Bounds from concavity in the Hubbard model on a chain with triangles, four-rings and four sites per cell at n = 1

Spin-½ electrons move on an infinite one-dimensional lattice with sites A, B, C and D in each cell. Each cell's bonds, with the far end's cell offset in brackets, are of four types:
  α: A–C, A–D, B–C, B–D
  β: C–D
  γ: A–B(1)
  δ: C–C(1), D–D(1)
Coordination numbers are 3 for A and B, and 5 for C and D.

  H = −Σ_bonds t T_ij + Σ_sites U d_i,

with T_ij = Σ_σ (c†_iσ c_jσ + h.c.), n_i = n_i↑ + n_i↓ and d_i = n_i↑ n_i↓. Here t = 1 and U = 8. There is n = 1 electron per site, and e is the ground-state energy per site. What do energy bounds at other values of U prove about w = ⟨∂H/∂U⟩ per site, in any ground state at U = 8?

Bounds on e and w are rounded outwards (lower ones down, upper ones up). Gaps come from the printed numbers.

Here w = 0.5⟨d_i on A and B⟩ + 0.5⟨d_i on C and D⟩, averaged over equivalent terms. The ground state at U = 8 is a trial state at any other U, so e(U) ≤ e(8) + (U − 8)w. A lower bound at a larger U therefore limits w from below, and one at a smaller U from above.

Lower bounds come from Anderson's argument. In a symmetry-averaged state equivalent terms have equal means, so one cell of H − μ Σ n_i has the same mean as any cluster operator h with the same total coefficient for each type of term. That mean is at least the lowest level of h over all particle numbers, or the sum of these if several clusters share h. The equivalent sites are A ~ B and C ~ D. The coefficients are optimized on the sites A0 C0 D0 B1 (I) and A0 C0 B1 C1 (II), and then on A0 B0 C0 D0 A1 B1 C1 D1, there with T_ij and S_i·S_j allowed on further pairs (S_i the spin at i), in 3 s a point. Sites are named by position, so B1 is site B of cell 1. Upper bounds are from matrix-product states of bond dimension up to 56. The gap between the two is given relative to the energy that the upper bound gains over uncorrelated sites, filled at random so as to minimize just the on-site terms. These have energy 0.

At U = 8, with sites numbered from 1 as listed, the coefficients on four sites, at μ = 4.15, round to
  h on I = −2.39(T_12 + T_13)/2 − T_23 − 0.48 T_14 + 10.29 d_1 + 0.33 d_4 + 5.58(d_2 + d_3)/2 − 4.99 n_1 + 0.05 n_4 − 5.18(n_2 + n_3)/2.
  h on II = −1.61(T_12 + T_34)/2 − 0.52 T_13 − 2 T_24 + 5.38(d_1 + d_3)/2 + 10.42(d_2 + d_4)/2 − 3.36(n_1 + n_3)/2 − 3.12(n_2 + n_4)/2.
With 0, 1, 2, … electrons the lowest levels are about 0.00, −6.15, −10.45, −11.65, −11.727, −11.66, −11.02, −9.82, −4.04 on I; 0.00, −3.93, −6.89, −8.13, −9.195, −8.35, −7.10, −2.96, 2.84 on II. The proved minima give e ≥ [−11.7269 − 9.1949 + 4.15 × 4]/4 ≥ −1.081.

At U = 16, the coefficients on four sites, at μ = 7.72, round to
  h on I = −3.17(T_12 + T_13)/2 − T_23 − 0.97 T_14 + 31.81 d_1 + 0.21 d_4 + 10.82(d_2 + d_3)/2 − 15.6 n_1 + 0.18 n_4 − 7.97(n_2 + n_3)/2.
  h on II = −0.83(T_12 + T_34)/2 − 0.03 T_13 − 2 T_24 − 0.02(d_1 + d_3)/2 + 21.18(d_2 + d_4)/2 − 0.02(n_1 + n_3)/2 − 7.47(n_2 + n_4)/2.
The levels are about 0.00, −16.11, −21.82, −24.562, −24.569, −24.07, −22.94, −20.52, −3.94 on I; 0.00, −5.77, −8.910, −8.913, −8.922, −8.920, −8.922, −2.69, 6.18 on II. The proved minima give e ≥ [−24.5693 − 8.9222 + 7.72 × 4]/4 ≥ −0.653. A separate certificate, not shown, has less rounded coefficients, and its own minima over all particle numbers give −0.652.

The table's other lower bounds, including all those on 8 sites, come from separate certificates that are not shown. Unless stated otherwise, what follows uses the better lower bound in each row.
U | lower bound, 4 sites | lower bound, 8 sites | upper bound | gap
0 | −2.102 | −1.810 | – | –
2 | −1.757 | −1.362 | – | –
4 | −1.482 | −1.033 | −0.797 | 30%
6 | −1.260 | −0.821 | – | –
8 | −1.081 | −0.677 | −0.478 | 42%
12 | −0.822 | −0.495 | – | –
16 | −0.652 | −0.387 | −0.257 | 51%
24 | −0.455 | −0.267 | – | –
32 | −0.347 | −0.203 | – | –

The chords from U = 8 are:
  to 0: w ≤ (−0.478 + 1.810)/8 ≤ 0.167
  to 2: w ≤ (−0.478 + 1.362)/6 ≤ 0.148
  to 4: w ≤ (−0.478 + 1.033)/4 ≤ 0.139
  to 6: w ≤ (−0.478 + 0.821)/2 ≤ 0.172
  to 12: w ≥ (−0.495 + 0.478)/4 ≥ −0.005
  to 16: w ≥ (−0.387 + 0.478)/8 ≥ 0.011
  to 24: w ≥ (−0.267 + 0.478)/16 ≥ 0.013
  to 32: w ≥ (−0.203 + 0.478)/24 ≥ 0.011
So 0.013 ≤ w ≤ 0.139, from U = 24 and 4. The trial state has 0.050 (uncertified). With four sites the range is 0.005 to 0.203. The short chord to 12 is not the best, and over so small a step the gap 0.199 amounts to 0.050 in w.

At U = 4 the best chords go to 12 and 0: w ≥ (−0.495 + 0.797)/8 ≥ 0.037 and w ≤ (−0.797 + 1.810)/4 ≤ 0.254, against 0.136 in the trial state.
At U = 16 the best chords go to 32 and 8: w ≥ (−0.203 + 0.257)/16 ≥ 0.003 and w ≤ (−0.257 + 0.677)/8 ≤ 0.053, against 0.015 in the trial state.
These two ranges overlap, so they do not prove that w changes at all. Concavity also fills in the table: e(10) is at least the average of −0.677 and −0.495, so at least −0.586, and at most −0.478 + 2 × (0.139) ≤ −0.200.